Certifying the spin gap of cyclopentadienone in the Pariser–Parr–Pople model

The molecule is C₅H₄O, with the SMILES O=C1C=CC=C1. Its six heavy atoms, numbered in that order, have one π orbital each, and the six bonds are 1–2–3–4–5–6 and 2–6. The Hamiltonian is H = −t Σ hᵢⱼ + Σ εᵢnᵢ + U Σ nᵢ↑nᵢ↓ + Σ Vᵢⱼ(nᵢ − 1)(nⱼ − 1), where hᵢⱼ = Σσ (c†ᵢσ cⱼσ + h.c.) hops along a bond. Here t = 2.4 eV and U = 8 eV. The site energy εᵢ is −4 eV on oxygen 1, and 0 elsewhere. The geometry is idealized as flat, with bonds of 1.4 Å, regular rings and radial bonds from the rings. The last sum has each pair of atoms once. At r Å apart, Vᵢⱼ is the screened form U/(2√(1 + 0.6117r²)) rounded to 0.01 eV, which at the shortest distances gives 2.70 eV at 1.40 Å, 1.97 eV at 2.265 Å and 1.82 eV at 2.495 Å.

For six π electrons in this finite lattice model, E(S) is the lowest energy with total spin S. Which spin lies lowest, and by how much?

Bounds are rounded outwards (lower ones down, upper ones up, after a tiny safety margin that can shift even round values). Gaps and percentages come from the rounded numbers.

The Hückel levels are −5.8553, −3.9240, −1.4833, −0.8052, 3.8833 and 4.1845 eV, so six free electrons close a shell below a gap of 0.6781 eV. Atom by atom, the frontier orbitals are (0, 0, 0.60, 0.37, −0.37, −0.60) at −1.4833 eV and (0.40, −0.54, −0.29, 0.44, 0.44, −0.29) at −0.8052 eV.

S | multiplets | free electrons | E(S) ≤ (numerical eigenvector)
0 | 175 | −22.53 | −15.444
1 | 189 | −21.85 | −14.684
2 | 35 | −14.04 | −10.186
3 | 1 | −4.00 | −3.999

The trial states suggest Δ = E(1) − E(0) ≈ 0.760 eV, but a positive lower bound on Δ needs a lower bound on E(1) above −15.444 eV. We minimize ⟨H⟩ over moments for which ⟨A†B⟩ is a positive semidefinite matrix, and verify the dual solution in interval arithmetic. The sector enters as ⟨A†Z⟩ = 0 for Z = Σnᵢ − 6 and the total Sᶻ − S and S⁺, which annihilate a multiplet's top state. Moments are averaged over the symmetry (3↔6, 4↔5). Rung 0 draws A and B from 1, cᵢσ, nᵢ, nᵢ↑nᵢ↓, cᵢ↑cᵢ↓ and the spins Sᵢ, and each later rung adds a family, all together with adjoints, spin-rotated images and i ↔ j.

rung | added | moments | seconds | E(0) ≥ | E(1) ≥ | Δ ≥ | Δ ≤
0 | – | 69 and 123 | 0.2 | −21.476 | −19.573 | −4.129 | 6.792
1 | nᵢ↓cᵢ↑ on the 6 atoms | 94 and 173 | 0.2 | −16.776 | −15.656 | −0.212 | 2.092
2 | c†c and cc on all 15 pairs (the D, Q and G conditions) | 270 and 623 | 2.9 | −15.592 | −14.765 | 0.679 | 0.908
3 | Sᶻᵢcⱼ↑ + S⁻ᵢcⱼ↓ on the 6 bonds | 322 and 727 | 3.6 | −15.569 | −14.756 | 0.688 | 0.885
4 | nᵢcⱼ↑ on the 6 bonds | 413 and 916 | 4.4 | −15.549 | −14.737 | 0.707 | 0.865
5 | c†ⱼ↓cᵢ↑cᵢ↓ on the 6 bonds | 536 and 1162 | 5.8 | −15.514 | −14.726 | 0.718 | 0.830
6 | Sᶻᵢcₖ↑ + S⁻ᵢcₖ↓ on the 7 pairs i, k two bonds apart | 686 and 1524 | 11 | −15.485 | −14.712 | 0.732 | 0.801

Rung 2 is the first to prove Δ > 0, and the last bracket is 9.1% as wide as the expected gap. For the other spins, rung 0 without the condition on S⁺ gives E(S) ≥ −13.376 eV for all S ≥ 2. So the ground state is a singlet, and these bounds put every other spin at least 0.732 eV higher. Here the sectors are small enough for verified Cholesky factorizations of H − E. With the numerical eigenvectors they give −15.4447 ≤ E(0) ≤ −15.4446 eV and −14.6843 ≤ E(1) ≤ −14.6842 eV, so 0.7603 ≤ Δ ≤ 0.7605 eV. The differences of each rung's two lower bounds, 1.120, 0.827, 0.813, 0.812, 0.788 and 0.773 eV from rung 1 on, are only estimates. At rung 6, a rotation-invariant mixture with only ⟨S²⟩ ≥ 2 has 686 moments and gives E(1) ≥ −14.889 eV, a loss of 0.177 eV. Keeping Sᶻ = 1 but dropping the condition on S⁺ gives −14.713 eV, a loss of 0.001 eV.

Some uncertified moments at rung 6, beside the symmetry-averaged trial states', are:

moment | S = 0, optimum | S = 0, trial | S = 1, optimum | S = 1, trial
⟨Sᶻ₁⟩ | 0.000 | 0.000 | 0.229 | 0.227
⟨Sᶻ₂⟩ | 0.000 | 0.000 | −0.013 | −0.015
⟨Sᶻ₃⟩ | 0.000 | 0.000 | 0.295 | 0.298
⟨Sᶻ₄⟩ | 0.000 | 0.000 | 0.097 | 0.096
⟨h₁₂⟩ | 1.536 | 1.556 | 1.246 | 1.257
⟨h₂₃⟩ | 0.639 | 0.624 | 0.918 | 0.917
⟨h₃₄⟩ | 1.509 | 1.537 | 0.818 | 0.815
⟨h₄₅⟩ | 0.687 | 0.662 | 1.391 | 1.403
electrons per orbital at −5.8553 | 1.919 | 1.921 | 1.923 | 1.928
electrons per orbital at −3.9240 | 1.842 | 1.844 | 1.812 | 1.814
electrons per orbital at −1.4833 | 1.790 | 1.815 | 1.014 | 1.011
electrons per orbital at −0.8052 | 0.288 | 0.259 | 1.090 | 1.090